He⁺ in a magic-angle cone with a harmonic potential: Temple and Lehmann bounds

In atomic units, H = −½∇² − 2/r + 0.00125r² acts in the 3D continuum region r < 5, cos θ > 1/√3, with ψ = 0 at r = 5 and ψ = 0 on the cone. Enclose E, the second level with the angular factor 3cos²θ − 1. Levels are counted within that sector.

Bounds, including intermediate ones, are rounded outwards (lower ones down, upper ones up). Gaps and percentages come from the printed numbers.

If E < ρ ≤ E₃, the third level, then (H − E)(H − ρ) ≥ 0. That gives Temple's E ≥ ⟨H⟩ − variance/(ρ − ⟨H⟩) whenever ⟨H⟩ < ρ. The term 0.00125r² is at least 0. Removing the wall at r = 5 lowers every level, to the Coulomb level n = 2 + 3 = 5, so E₃ ≥ −2²/(2·5²) = −0.08000. A share 0.27 of the kinetic energy holds −2/r above its level n = 3, −(2/9)/0.27. The other 0.73 sees the empty cavity, whose third level exceeds 3.037, so E₃ ≥ 0.73·3.037 − (2/9)/0.27 ≥ 1.393. The tangent 2/r ≤ (51/32)/r² + 32/51 turns the empty cavity's Bessel order 5/2 into 7/4. That function's third positive zero exceeds 11.263, so E₃ ≥ 11.263²/50 − 32/51 ≥ 1.909. Rounding down, take ρ = 1.9.

The angular factor is an eigenfunction of the angular Laplacian with eigenvalue −6. Put r = 5x and write the radial function as r² f(x). On 0 < x < 1,
  Hf = [−16x f″ − 96f′ − (320 − 25x³)f]/(800x).
The measure is x⁶ dx, and f needs f(1) = 0. The first three basis functions are
  f₁ = 1 − x,  Hf₁ = −(7/25)/x + 2/5 + (1/32)x² − (1/32)x³
  f₂ = x − x²,  Hf₂ = −(3/25)/x − 3/25 + (2/5)x + (1/32)x³ − (1/32)x⁴
  f₃ = x² − x³,  Hf₃ = −7/25 + (2/25)x + (2/5)x² + (1/32)x⁴ − (1/32)x⁵
i, j | ⟨fᵢ, fⱼ⟩ | ⟨fᵢ, Hfⱼ⟩ | ⟨Hfᵢ, Hfⱼ⟩
1, 1 | 1/252 | 299/554400 | ≈0.00123966993
1, 2 | 1/360 | 191/316800 | ≈0.00150005194
2, 2 | 1/495 | 9677/14414400 | ≈0.00183922914
1, 3 | 1/495 | 1219/2059200 | 9689437/5765760000
2, 3 | 1/660 | 31951/48048000 | ≈0.00208852529
3, 3 | 1/858 | 24121/36036000 | ≈0.00240499364

The 2×2 secular equation ε² − 1.34430ε − 0.00473552 ≈ 0 has roots −0.0035134 and 1.3479 (rounded up), so E ≤ 1.3479. Lehmann's vector, which maximizes the Temple bound, is near
  f = 2f₁ − f₂ = 2 − 3x + x²,
  Hf = −(11/25)/x + 23/25 − (2/5)x + (1/16)x² − (3/32)x³ + (1/32)x⁴,
with ⟨H⟩ = 6011/97760 ≈ 0.06149 and variance 0.11384. Subtracting 0.11384/1.8385 ≈ 0.06192 gives E ≥ −0.0005.
The 3×3 secular equation ε³ − 4.25470ε² + 2.80964ε + 0.0472561 ≈ 0 has roots −0.016409, 0.83908 and 3.4321 (rounded up), so E ≤ 0.83908. Lehmann's vector is near
  f = 11f₁ − 28f₂ + 16f₃ = 11 − 39x + 44x² − 16x³,
  Hf = (7/25)/x + 82/25 − (248/25)x + (1079/160)x² − (39/32)x³ + (11/8)x⁴ − ½x⁵,
with ⟨H⟩ = 148129/172600 ≈ 0.8582 and variance 0.06187. Subtracting 0.06187/1.042 ≈ 0.0594 gives E ≥ 0.7988.

More polynomials close the gap, which is given relative to Δ = E₃ − E ≈ 1.28:
functions | Ritz upper | Temple with Ritz's vector | Lehmann lower | gap/Δ | seconds
2 | 1.4 | −4.2 | 0.0 | 1.1 | 0.004
3 | 0.840 | 0.644 | 0.800 | 0.031 | 0.004
4 | 0.8222 | 0.8169 | 0.8188 | 0.0027 | 0.005
5 | 0.82144 | 0.81831 | 0.82064 | 6.3e-4 | 0.006
7 | 0.8212983 | 0.8212908 | 0.8212955 | 2.2e-6 | 0.01
9 | 0.8212981050 | 0.8212980994 | 0.8212981029 | 1.6e-9 | 0.02

The lower bound that each floor gives, with three functions (the last is min Hψ/ψ for a polynomial with two nodes):
floor | ρ | Lehmann
free atom | −0.08 | no bound
shared kinetic energy | 1.393 | 0.7462
inverse-square tangent | 1.909 | 0.8013
local energy | 2.09 | 0.8100
At ρ = 1.9, raising the lower bound from 0.800 to 0.8212981029 closes 53% of the 3-function gap.

Local-energy bounds on the same level with ∂ψ/∂r = −σψ at r = 5:
σ | lower | upper
0 | 0.3010 | 0.3011
0.2 | 0.3502 | 0.3503
2 | 0.6178 | 0.6179
∞ (ψ = 0) | 0.8212 | 0.8213